Classical spins with compass and Dzyaloshinskii–Moriya terms on the square bilayer, with J₁, K₁, D₁ and J₁′

The infinite square bilayer consists of the integer points (x, y, z) with z = 0 or 1, with metric R² = x² + y² + z². Each site has a classical unit vector S in three dimensions, and each pair of class 1 has the energy J₁ S·S′ + K₁(n·S)(n·S′) + D₁ n·(S×S′) and each pair of class 1′ has the energy J₁′ S·S′. For the separation (x, y, z) from S to S′, n is the shortest integer vector along it.

class | R² | example | pairs per site
1 | 1 | (0,0,0) to (1,0,0), Δz = 0 | 2
1′ | 1 | (0,0,0) to (0,0,1), Δz = ±1 | 1/2

Bound the ground-state energy per site, E₀, for (J₁, K₁, D₁, J₁′) = (2, 4, 4, −3), (−3, −6, −4, −3), (−1, 4, −1, 3) and (5, −4, 2, −3).

Decimal bounds are rounded outwards (lower ones down, upper ones up). Gaps come from the printed bounds.

The Luttinger–Tisza method relaxes |S| = 1 on every site to ⟨|S|²⟩ = 1 on average. The energy is then a quadratic form in Fourier modes, so E₀ ≥ min λ(k), where λ is the lowest eigenvalue of Λ = ½ Σ M e^(ik·r), summed over the separations r from one sublattice to another, with M the matrix of a bond S·MS′. Here k·r = ux + vy, and the sublattices are those of (0,0,0) and (0,0,1). The nonzero upper entries are
Λ(1x,1x) = Λ(2x,2x) = J₁(cos u + cos v) + K₁ cos u
Λ(1x,1z) = Λ(2x,2z) = −D₁ i sin v
Λ(1x,2x) = Λ(1y,2y) = Λ(1z,2z) = (1/2)J₁′
Λ(1y,1y) = Λ(2y,2y) = J₁(cos u + cos v) + K₁ cos v
Λ(1y,1z) = Λ(2y,2z) = D₁ i sin u
Λ(1z,1z) = Λ(2z,2z) = J₁(cos u + cos v)

Symmetric points of the zone, with some exact eigenvalues, are:
k₁ = (0°, 0°): (4J₁ − J₁′)/2, (4J₁ + 2K₁ − J₁′)/2 (×2), (4J₁ + J₁′)/2, (4J₁ + 2K₁ + J₁′)/2 (×2)
k₂ = (180°, 0°): (−2K₁ − J₁′)/2, −J₁′/2, (J₁′ − 2K₁)/2, (2K₁ − J₁′)/2, J₁′/2, (2K₁ + J₁′)/2
k₃ = (180°, 180°): (−4J₁ − 2K₁ − J₁′)/2 (×2), (−4J₁ − J₁′)/2, (J₁′ − 4J₁ − 2K₁)/2 (×2), (J₁′ − 4J₁)/2

For (2, 4, 4, −3), the largest singular value of M is 6 in class 1 and 3 in class 1′, so term by term E₀ ≥ −2·6 − (1/2)·3 = −27/2.
In floating point, λ = 5/2, −11/2, −19/2 at the symmetric points. The least found is −21/2, at k = (180°, 120°). A grid of N steps along each reciprocal period misses at most B(2π/N)²/8, where B sums bounds on Λ's second derivatives in those phases. With B = 12, the grids N = 8, 64, 8192 (refined only where needed, in interval arithmetic) have the least λ = −10.3783, −10.4980, −10.5000, and so prove E₀ ≥ −11.31, −10.513, −10.5001, in 0.1 s. The eigenvector there is elliptical, with axis ratio 0.58 on the first sublattice.
Coplanar spins, optimized in the 12-site cell with periods (2,0,0), (0,3,0) (directions not listed), have energies per site, coupling by coupling, of (−2.92347, −2.79193, −3.12229, −3/2) and E ≤ −10.3376. So −10.5001 ≤ E₀ ≤ −10.3376. Relative to the size of the upper bound, the gaps were 31% (terms) and 1.6% (Luttinger–Tisza).

For (−3, −6, −4, −3), the largest singular value of M is 9 in class 1 and 3 in class 1′, so term by term E₀ ≥ −2·9 − (1/2)·3 = −39/2.
Here λ = −27/2, −15/2, 9/2 at the symmetric points. The least found is −55/4, at k = (41.4°, 0°). With B = 18, the grids N = 8, 64, 8192 have the least λ = −13.7444, −13.74832, −55/4, and so prove E₀ ≥ −15.2, −13.771, −13.7501. The eigenvector there is elliptical, with axis ratio 0.38 on the first sublattice.
Noncoplanar spins, optimized in the 20-site cell with periods (1,0,0), (0,10,0) (directions not listed), have energies (−5.8087, −5.7636, −0.4605, −3/2) and E ≤ −13.5328. So −13.7501 ≤ E₀ ≤ −13.5328. The gaps were 44% (terms) and 1.6% (Luttinger–Tisza).

For (−1, 4, −1, 3), the largest singular value of M is 3 in class 1 and 3 in class 1′, so term by term E₀ ≥ −2·3 − (1/2)·3 = −15/2.
Here λ = −7/2, −11/2, −7/2 at the symmetric points. The least found is −11/2, at k₂. With B = 6, the grids N = 8, 64, 8192 each have the least λ = −11/2, and so prove E₀ ≥ −5.97, −5.5073, −5.5001.
Collinear spins with periods (1,0,0), (0,2,0), pointing along [0,−1,0] at (0,0,0), (0,1,1); [0,1,0] at (0,1,0), (0,0,1), have energies (0, −4, 0, −3/2) and E = −11/2. So −5.5001 ≤ E₀ ≤ −11/2. The gaps were 36% (terms) and 0.0018% (Luttinger–Tisza, all from the grid and rounding).

For (5, −4, 2, −3), the largest singular value of M is √29 in class 1 and 3 in class 1′, so term by term E₀ ≥ −2·√29 − (1/2)·3 ≥ −12.28.
Here λ = 9/2, −11/2, −23/2 at the symmetric points. The least found is −23/2, at k₃. With B = 14, the grids N = 8, 64, 8192 each have the least λ = −23/2, and so prove E₀ ≥ −12.6, −11.517, −11.5001.
Collinear spins with periods (1,1,0), (1,−1,0), pointing along [0,0,−1] at (0,0,0), (0,0,1); [0,0,1] at (1,0,0), (1,0,1), have energies (−10, 0, 0, −3/2) and E = −23/2. So −11.5001 ≤ E₀ ≤ −23/2. The gaps were 6.8% (terms) and 0.00087% (Luttinger–Tisza, all from the grid and rounding).